Two-sided bounds on the π ionization energies of p-xylylene

p-Xylylene, C₈H₈, is the planar ring C(CH₂)–CH–CH–C(CH₂)–CH–CH, numbered 1 to 6 in that order, with C7 on C1 and C8 on C4. The ring atoms lie on a circle in the yz plane, with z pointing from its centre to C1 and numbers increasing from +z towards +y, and outside bonds are radial (120° angles within substituents). Its bonds, and their symmetric copies, are C1–C2 = 1.46, C2–C3 = 1.36, C1–C7 = 1.36 and C–H = 1.09 Å. Ĥ is the Coulomb Hamiltonian of 8 π electrons (48 more are frozen) in 8 orbitals: π₁² π₂² π₃² π₄² of Hartree–Fock (RHF) in cc-pVDZ, and the 4 virtual π combinations closest to the STO-3G space. Its rounded integrals define a finite-basis problem, not the continuum one. Energies are in eV, with totals counted from E(RHF) = −307.572 Eh. The Fock levels are π₁ −13.84 (17% each on C1 and C4), π₂ −11.06 (25% each on C1 and C4), π₃ −9.88, π₄ −7.27 (27% each on C7 and C8), π₅ 3.95 (25% each on C7 and C8), π₆ 7.27, π₇ 8.96 (27% each on C1 and C4) and π₈ 12.95 (18% each on C1 and C4). Percentages are uncertified weights of orbitals on atoms and, below, of vectors in excitations i → a of the RHF determinant (only the largest are listed).

ψ is the lowest of 480 ¹Ag states (in D₂h). Bound the vertical ionization energies I₁ ≤ I₂ ≤ …, counted within each symmetry, to ²B₃u, ²B₁g and ²B₂g states of C₈H₈⁺ in the same orbitals, with trial spaces of up to n + 1 holes and n particles (1h, 2h1p, …) and sharp floors under higher levels. Bounds are rounded outwards. Widths are taken from the printed bounds; other table entries, intermediate steps and diagnostics use unrounded values.

As exceptions, the intervals for I + ε and comparisons between bounds come from the printed numbers. In the tables, the Ritz value θ₁ is an upper bound, and so is rounded up.

A converged Temple bound fixes ψ's energy at −2.7705. Counted from there, Ritz values θ_j are upper bounds on I_j. Let W be the Gram matrix of their residuals, with W₁₁ = σ₁². Let β_m be level m + 1, rounded down after an untimed diagonalization and proved by a Cholesky factorization, so that I_(m+1) ≥ β_m. If θ_m < β_m, the eigenvalues of the m×m matrix θ_j δ_jk − W_jk/√((β_m − θ_j)(β_m − θ_k)) are lower bounds on I₁ to I_m (Lehmann; Temple for m = 1).

²B₃u has 602 states, beginning with 87% π₄ hole, 63% π₁ hole, 40% π₄² → π₇ and 52% π₂ π₄ → π₅, and β₁ = 12.85, β₂ = 15.19 and β₃ = 16.27. The bare π₄ hole has θ = 7.275 + 2.770, and 19% of its variance is from 2h1p terms; its largest part is 9.8% π₂ π₄ → π₅. At 3h2p, θ₁ = 7.788, θ₂ = 13.300, W₁₁ = 5.990, W₂₂ = 11.24 and |W₁₂| = 0.9804. Temple gives I₁ ≥ 7.788 − 5.990/(12.85 − 7.788) ≈ 6.60. For m = 2 the diagonal is 7.788 − 5.990/7.402 = 6.98 and 13.300 − 11.24/1.890 = 7.35, and the coupling 0.9804/√(7.402×1.890) = 0.262, so I₁ ≥ 6.84 and I₂ ≥ 7.48.
space | size | ms | θ₁ | σ₁ | I₁ ≥ (m = 1) | I₁ ≥ (m = 2) | I₁ ≥ (m = 3) | I₂ without β₁
1h | 2 | 2 | 10.05 | 6.93 | −7.07 | – | – | ≤ 16.61
2h1p | 18 | 2 | 9.32 | 6.05 | −1.05 | −88.64 | – | [3.08, 14.84]
3h2p | 108 | 3 | 7.79 | 2.45 | 6.60 | 6.84 | −238 | [7.48, 13.31]
4h3p | 299 | 10 | 7.70 | 1.75 | 7.09 | 7.28 | 7.29 | [11.29, 12.96]
5h4p | 495 | 29 | 7.625 | 0.406 | 7.592 | 7.602 | 7.604 | [12.70, 12.87]
6h5p | 581 | 27 | 7.6222 | 0.229 | 7.6121 | 7.6152 | 7.6160 | [12.831, 12.853]
At 6h5p, m = 3 is 1.6 times as tight as Temple. At 3h2p, m = 3 is 210 times looser than Temple.

²B₁g has 574 states, beginning with 83% π₃ hole, 28% π₃ π₄² → π₅², 38% π₂ π₃ → π₅ and 43% π₂ π₄ → π₆, and β₁ = 15.89, β₂ = 16.07 and β₃ = 17.58. The bare π₃ hole has θ = 9.883 + 2.770, and 19% of its variance is from 2h1p terms; its largest part is 11% π₂ π₃ π₄ → π₅ π₇. At 2h1p, Temple gives I₁ ≥ 11.855 − 6.068²/(15.89 − 11.855) ≈ 2.7.
space | size | ms | θ₁ | σ₁ | I₁ ≥ (m = 1) | I₁ ≥ (m = 2) | I₁ ≥ (m = 3)
1h | 1 | 1 | 12.66 | 6.95 | −2.30 | – | –
2h1p | 13 | 2 | 11.86 | 6.07 | 2.73 | – | –
3h2p | 99 | 4 | 10.11 | 2.68 | 8.86 | – | −51.03
4h3p | 285 | 8 | 9.99 | 1.95 | 9.34 | – | 9.46
5h4p | 476 | 24 | 9.886 | 0.472 | 9.848 | 9.849 | 9.856
6h5p | 558 | 27 | 9.8827 | 0.264 | 9.8709 | 9.8712 | 9.8735
At 6h5p, m = 3 is 1.3 times as tight as Temple. At 3h2p, m = 3 is 49 times looser than Temple.

²B₂g has 602 states, beginning with 62% π₂ hole, 45% π₄² → π₅, 34% π₃ π₄ → π₆ and 22% π₃ π₄ → π₆, and β₁ = 12.65, β₂ = 14.97 and β₃ = 15.45. The bare π₂ hole has θ = 11.061 + 2.770, and 23% of its variance is from 2h1p terms; its largest part is 8.5% π₂ π₃² → π₆². At 3h2p, Temple gives I₁ ≥ 10.682 − 3.323²/(12.65 − 10.682) > 5.06.
space | size | ms | θ₁ | σ₁ | I₁ ≥ (m = 1) | I₁ ≥ (m = 2) | I₁ ≥ (m = 3)
1h | 1 | 1 | 13.84 | 7.29 | – | – | –
2h1p | 21 | 2 | 11.93 | 5.86 | −35.50 | −79.28 | –
3h2p | 107 | 3 | 10.69 | 3.32 | 5.06 | −1.54 | –
4h3p | 303 | 8 | 10.34 | 1.70 | 9.08 | 9.63 | 4.57
5h4p | 494 | 21 | 10.270 | 0.673 | 10.079 | 10.168 | 10.178
6h5p | 584 | 31 | 10.2614 | 0.214 | 10.2422 | 10.2515 | 10.2524
At 6h5p, m = 3 is 2.1 times as tight as Temple. At 4h3p, m = 3 is 4.6 times looser than Temple.

The best bounds, including those from β, compare with Koopmans' theorem (ε is the Fock level, as rounded) as follows, for the distinct tabulated levels enclosed to within 2 eV:
state | largest part | I | width/I | Koopmans' −ε | I + ε
1 ²B₃u | 87% π₄ hole | [7.6160, 7.6222] | 0.081% | 7.27 | [0.3460, 0.3522]
1 ²B₁g | 83% π₃ hole | [9.8735, 9.8827] | 0.093% | 9.88 | [−0.0065, 0.0027]
1 ²B₂g | 62% π₂ hole | [10.2524, 10.2614] | 0.088% | 11.06 | [−0.8076, −0.7986]
2 ²B₃u | 63% π₁ hole | [12.85, 12.853] | 0.023% | 13.84 | [−0.990, −0.987]